Two-mode Rabi model: bounds on ⟨a†a⟩

A doublet (σz = ±1, σ₊ = σ₋† = |↑⟩⟨↓|) couples to untruncated oscillators a and b. In units of a's quantum,
H = a†a + b†b + 1.5σz + 0.1(ab + a†b†)(σ₊ + σ₋).
Enclose ⟨a†a⟩ in the lowest of the states that H connects to |1,0,↓⟩ (one quantum in a, none in b).

Bounds are rounded outwards (lower ones down, upper ones up), and pivots are rounded down. Widths come from the printed numbers.

abσ₊ annihilates |1,0,↓⟩, and a†b†σ₊ and a†b†σ₋ alternately generate |1,0,↓⟩, |2,1,↑⟩, |3,2,↓⟩, |4,3,↑⟩, |5,4,↓⟩, …. In this chain d(n) = ⟨n|H|n⟩ and β(n) = ⟨n−1|H|n⟩², counting sites from 0.
|2j+1,2j,↓⟩: d(2j) = (2j+1) + 2j − 1.5 = 4j − 0.5, β(2j) = 0.01(2j+1)(2j).
|2j+2,2j+1,↑⟩: d(2j+1) = (2j+2) + (2j+1) + 1.5 = 4j + 4.5, β(2j+1) = 0.01(2j+2)(2j+1).
Thus d = −0.5, 4.5, 3.5, 8.5, 7.5, 12.5, 11.5, 16.5, … and β = 0, 0.02, 0.06, 0.12, 0.2, 0.3, 0.42, 0.56, ….

The lowest state is a trial state for H + εa†a, whose lowest level therefore obeys E(ε) ≤ E(0) + ε⟨a†a⟩. So E(0) is needed from above, and E(±ε) from below. The state ψ = (100, −3) has Σψ² = 10009 and Σdψ² = −5000 + 40.5 = −4959.5, and the links subtract 2(300√0.02) ≥ 84.8, so ⟨H⟩ ≤ (−4959.5 − 84.8)/10009 ≤ −0.5039. Its own value of a†a, (10000 + 18)/10009 ≈ 1.00, is no bound.

For ε = 0.05, d(2j) = 4.1j − 0.45 and d(2j+1) = 4.1j + 4.6. For any weight q > 0, a link can lower the energy by at most qψ(n)² + (β/q)ψ(n−1)², by a completed square. So H ≥ diag R, with R(n) = d(n) − q(n) − β(n+1)/q(n+1) and q(0) = 0. The weights q(2j) = 1.25(2j+1) and q(2j+1) = 1.25(2j+2) give, for n ≥ 1,
R(2j) = 4.1j − 0.45 − 1.25(2j+1) − 0.008(2j+1) = 1.584j − 1.708,
R(2j+1) = 4.1j + 4.6 − 1.25(2j+2) − 0.008(2j+2) = 1.584j + 2.084.
Beyond site 3, R(n) ≥ R(4) = 1.46 ≥ x = −0.4541, so there the pivots of H − x, eliminated inwards by p(n) = d(n) − x − β(n+1)/p(n+1), are at least q(n). From q(4) = 6.25, rounding down:
p(3): 9.1541 − 0.2/6.25 → 9.1221
p(2): 4.1041 − 0.12/9.1221 → 4.0909
p(1): 5.0541 − 0.06/4.0909 → 5.0394
p(0): 0.0041 − 0.02/5.0394 → 0.0001
All are positive, so E(0.05) ≥ −0.4541.

For ε = −0.05, d(2j) = 3.9j − 0.55 and d(2j+1) = 3.9j + 4.4. The same q gives R(2j) = 1.384j − 1.808 and R(2j+1) = 1.384j + 1.884. Beyond site 3, R(n) ≥ R(4) = 0.96 ≥ x = −0.5542, and from q(4) = 6.25:
p(3): 8.8542 − 0.2/6.25 → 8.8222
p(2): 3.9042 − 0.12/8.8222 → 3.8905
p(1): 4.9542 − 0.06/3.8905 → 4.9387
p(0): 0.0042 − 0.02/4.9387 → 0.0001
So E(−0.05) ≥ −0.5542.

Hence ⟨a†a⟩ ≥ (−0.4541 + 0.5039)/0.05 = 0.996 (which is trivial) and ⟨a†a⟩ ≤ (−0.5039 + 0.5542)/0.05 = 1.006. With more digits in the energies, and ⟨a†a⟩ ≈ 1.00 as the scale:
last site kept | ε | lower | upper | width/⟨a†a⟩
1 | ±0.1 | 1.00065 | 1.00095 | 3.0e-4
1 | ±0.01 | 0.9995 | 1.0021 | 0.0026
1 | ±0.001 | 0.987 | 1.014 | 0.027
3 | ±0.1 | 1.000792 | 1.000826 | 3.4e-5
3 | ±0.01 | 1.0008072 | 1.0008107 | 3.5e-6
3 | ±0.001 | 1.00080860 | 1.00080940 | 8.0e-7
5 | ±0.1 | 1.000792 | 1.000826 | 3.4e-5
5 | ±0.01 | 1.0008072 | 1.0008107 | 3.5e-6
5 | ±0.001 | 1.00080870 | 1.00080920 | 5.0e-7

The curvature −E″(0) ≈ 3.3e-4 adds about 3.3e-4|ε| to the width at small ε, while errors in the energies are divided by |ε|. From the row with last site 5 and ε = ±0.001, 1.00080870 ≤ ⟨a†a⟩ ≤ 1.00080920.